Handy–Bessis bounds for the potential 1/r + r + r² (three dimensions, ℓ = 0)

A particle in three dimensions has H = ½p² + V(r), with V = 1/r + r + r² and ħ = m = 1. Its angular momentum is ℓ = 0. Bound the lowest level of this sector, E₀.

Bounds, including derived ones, are rounded outwards (lower ones down, upper ones up). Widths and widening factors come from the printed numbers, and keep two significant digits.

The reduced radial function u obeys −0.5u″ + Uu = Eu, with U = V, and vanishes at the origin like r. The lowest state has no node, so μₜ = ∫rᵗ Gu dr, with G = r, are the moments of a positive measure. For a test function Gh, (H − E)Gh = GR with
  R = −0.5h″ − r⁻¹h′ + (r² + r + r⁻¹ − E)h.
At E = E₀, ∫GRu dr = 0. Taking h = rᵗ gives
  μₜ₊₂ + μₜ₊₁ − Eμₜ + μₜ₋₁ − 0.5t(t + 1)μₜ₋₂ = 0
With μ₀ = 1, in terms of E, μ₁ and μ₋₁,
  μ₂ = E − μ₁ − μ₋₁
  μ₃ = −1 − E + μ₁ + Eμ₁ + 2μ₋₁
  μ₄ = 4 + E + E² − 2μ₁ − 2Eμ₁ − 2μ₋₁ − Eμ₋₁
  μ₅ = −4 − 3E − 2E² + 9μ₁ + 3Eμ₁ + E²μ₁ + 3μ₋₁ + 3Eμ₋₁

Their Hankel matrix must be positive, also when weighted by r⁻¹. For instance,
  μ₂ − μ₁² = E − μ₁ − μ₋₁ − μ₁² ≥ 0
  μ₁μ₃ − μ₂² = −E² − μ₁ + Eμ₁ + 2Eμ₋₁ + Eμ₁² − μ₋₁² ≥ 0
Where that fails, some h has R > 0, which the integral above forbids at E₀. At E = 3.5,
  h = r² − 5r + 7
  h′ = 2r − 5
  h″ = 2
  R = r⁴ − 4r³ − 1.5r² + 25.5r − 32.5 + 12r⁻¹
R is positive for r > 0, with minimum 0.27 at r ≈ 0.845. As h > 0 too, the local energy E + R/h exceeds E, and E₀ > 3.5 (Barta).
At E = 4.8,
  h = r⁴ − 6.7r³ + 14.7r² − 9r − 3.1
  h′ = 4r³ − 20.1r² + 29.4r − 9
  h″ = 12r² − 40.2r + 29.4
  R = r⁶ − 5.7r⁵ + 3.2r⁴ + 38.86r³ − 99.36r² + 95r − 38.22 + 5.9r⁻¹
R is positive for r > 0, with minimum 0.045 at r ≈ 1.38. Here h changes sign at r ≈ 1.93. Kept only where h < 0, so that hR < 0, the test function is a trial state of energy below E, so E₀ < 4.8.
The table has the best bounds found as more moments are used, each with an exactly checked h. Diagonalization guides the search for E. The interval's width is relative to the first excitation energy in this sector, E₁ − E₀ ≈ 3.09.

moments up to | matrix size | E₀ | width | seconds
r² | 2 | ≥ 2.6 | — | 0.02
r⁴ | 3 | ≥ 3.7 | — | 0.03
r⁶ | 4 | [3.8, 4.69] | 0.29 | 0.04
r⁸ | 5 | [4.26, 4.57] | 0.10 | 0.04
r¹⁰ | 6 | [4.360, 4.403] | 0.014 | 0.05
r¹² | 7 | [4.366, 4.3778] | 0.0038 | 0.06
r¹⁴ | 8 | [4.3749, 4.3773] | 7.8×10⁻⁴ | 0.07
r¹⁶ | 9 | [4.37572, 4.37597] | 8.1×10⁻⁵ | 0.09
r²⁰ | 11 | [4.3758183, 4.375829] | 3.5×10⁻⁶ | 0.1
r²⁴ | 13 | [4.37582171, 4.37582194] | 7.4×10⁻⁸ | 0.2

With moments up to r¹⁰: leaving out the matrix weighted by r⁻¹ widens the interval to [−0.3, 8.2], by a factor of 200. Any positive factor may multiply both the measure and the test function, which changes the recursion. With moments up to r¹⁰, and factors scaled to the diagonalized state's size:

factor | E₀ | width
exp(−0.6r) | [4.348, 4.384] | 0.012
exp(−1.5r) | [4.370, 4.388] | 0.0058
exp(−4r) | [4.3747, 4.385] | 0.0033
exp(−0.3r²) | [4.3724, 4.3768] | 0.0014
exp(−0.7r²) | [4.3758191, 4.375835] | 5.1×10⁻⁶
exp(−2r²) | ≤ 4.426 | —

With the factor exp(−0.7r²),
  R = −0.5h″ + (1.4r − r⁻¹)h′ + (0.02r² + r + 2.1 + r⁻¹ − E)h
  0.02μₜ₊₂ + μₜ₊₁ + [0.7(2t + 3) − E]μₜ + μₜ₋₁ − 0.5t(t + 1)μₜ₋₂ = 0
At E = 4.37,
  h = r⁴ + 10r³ − 106r² + 219r + 219.5
  h′ = 4r³ + 30r² − 212r + 219
  h″ = 12r² + 60r − 212
  R = 0.02r⁶ + 1.2r⁵ + 11.21r⁴ − 81.32r³ + 167.21r² − 137.03r + 38.735 + 0.5r⁻¹
R is positive for r > 0, with minimum 0.094 at r ≈ 0.823. Also h > 0, so E₀ > 4.37.
At E = 4.45,
  h = r² − 2.4r − 2.3
  h′ = 2r − 2.4
  h″ = 2
  R = 0.02r⁴ + 0.952r³ − 1.996r² + 0.98r + 0.005 + 0.1r⁻¹
R is positive for r > 0, with minimum 0.054 at r ≈ 1.07. Here h changes sign at r ≈ 3.13, so E₀ < 4.45.

moments up to | E₀ with this factor | width | seconds
r² | ≥ 4.11 | — | 0.02
r⁴ | [4.14, 4.43] | 0.094 | 0.04
r⁶ | [4.3720, 4.3808] | 0.0028 | 0.04
r⁸ | [4.37569, 4.3764] | 2.3×10⁻⁴ | 0.05
r¹⁰ | [4.3758191, 4.375835] | 5.1×10⁻⁶ | 0.06
r¹² | [4.37582181, 4.37582225] | 1.4×10⁻⁷ | 0.07

Together, these bounds put E₀ in [4.37582181, 4.37582194].

Perturbation theory about the Coulomb potential −1.5/r, whose lowest state is r exp(−1.5r), multiplies that state by 1 + h₁ + h₂ + …, with
  h₁ = (45r − 14r² − 4r³)/18
  h₂ = (79405r² − 43660r³ − 180r⁴ + 5904r⁵ + 720r⁶)/29160
Its partial sums, of the terms as rounded, compare with the best bounds on E₀ as follows.

order | energy term | sum | (sum − nearer bound)/(E₁ − E₀)
0 and 1 | 119/24 ≈ 4.958 | 4.958 | 0.19
2 | −3731/1944 ≈ −1.919 | 3.039 | −0.43
3 | ≈ 14.937 | 17.976 | 4.4
4 | ≈ −268.906 | −250.930 | −83

Let E* be the lowest level for ℓ = 1. With test functions r² exp(−0.7r²) h,
  R = −0.5h″ + (1.4r − 2r⁻¹)h′ + (0.02r² + r + 3.5 + r⁻¹ − E)h
  0.02μₜ₊₂ + μₜ₊₁ + [0.7(2t + 5) − E]μₜ + μₜ₋₁ − 0.5t(t + 3)μₜ₋₂ = 0
  μ₂ = −175 + 50E − 50μ₁ − 50μ₋₁
  μ₃ = 8700 − 2500E + 2255μ₁ + 50Eμ₁ + 2600μ₋₁
  μ₄ = −379625 + 100500E + 2500E² − 97050μ₁ − 5000Eμ₁ − 114250μ₋₁ − 2500Eμ₋₁
At E = 5.5,
  h = r² + 400
  h′ = 2r
  h″ = 2
  R = 0.02r⁴ + r³ + 8.8r² + 401r − 805 + 400r⁻¹
R is positive for r > 0, with minimum 5.5 at r ≈ 0.975. Also h > 0, so E* > 5.5.
At E = 5.8,
  h = r² − 2r − 3.7
  h′ = 2r − 2
  h″ = 2
  R = 0.02r⁴ + 0.96r³ − 1.574r² − 0.9r + 1.51 + 0.3r⁻¹
R is positive for r > 0, with minimum 0.075 at r ≈ 1.32. Here h changes sign at r ≈ 3.17, so E* < 5.8.
Moments up to r¹² put E* in [5.68808419, 5.68808438], and E* − E₀ in [1.31226225, 1.31226257].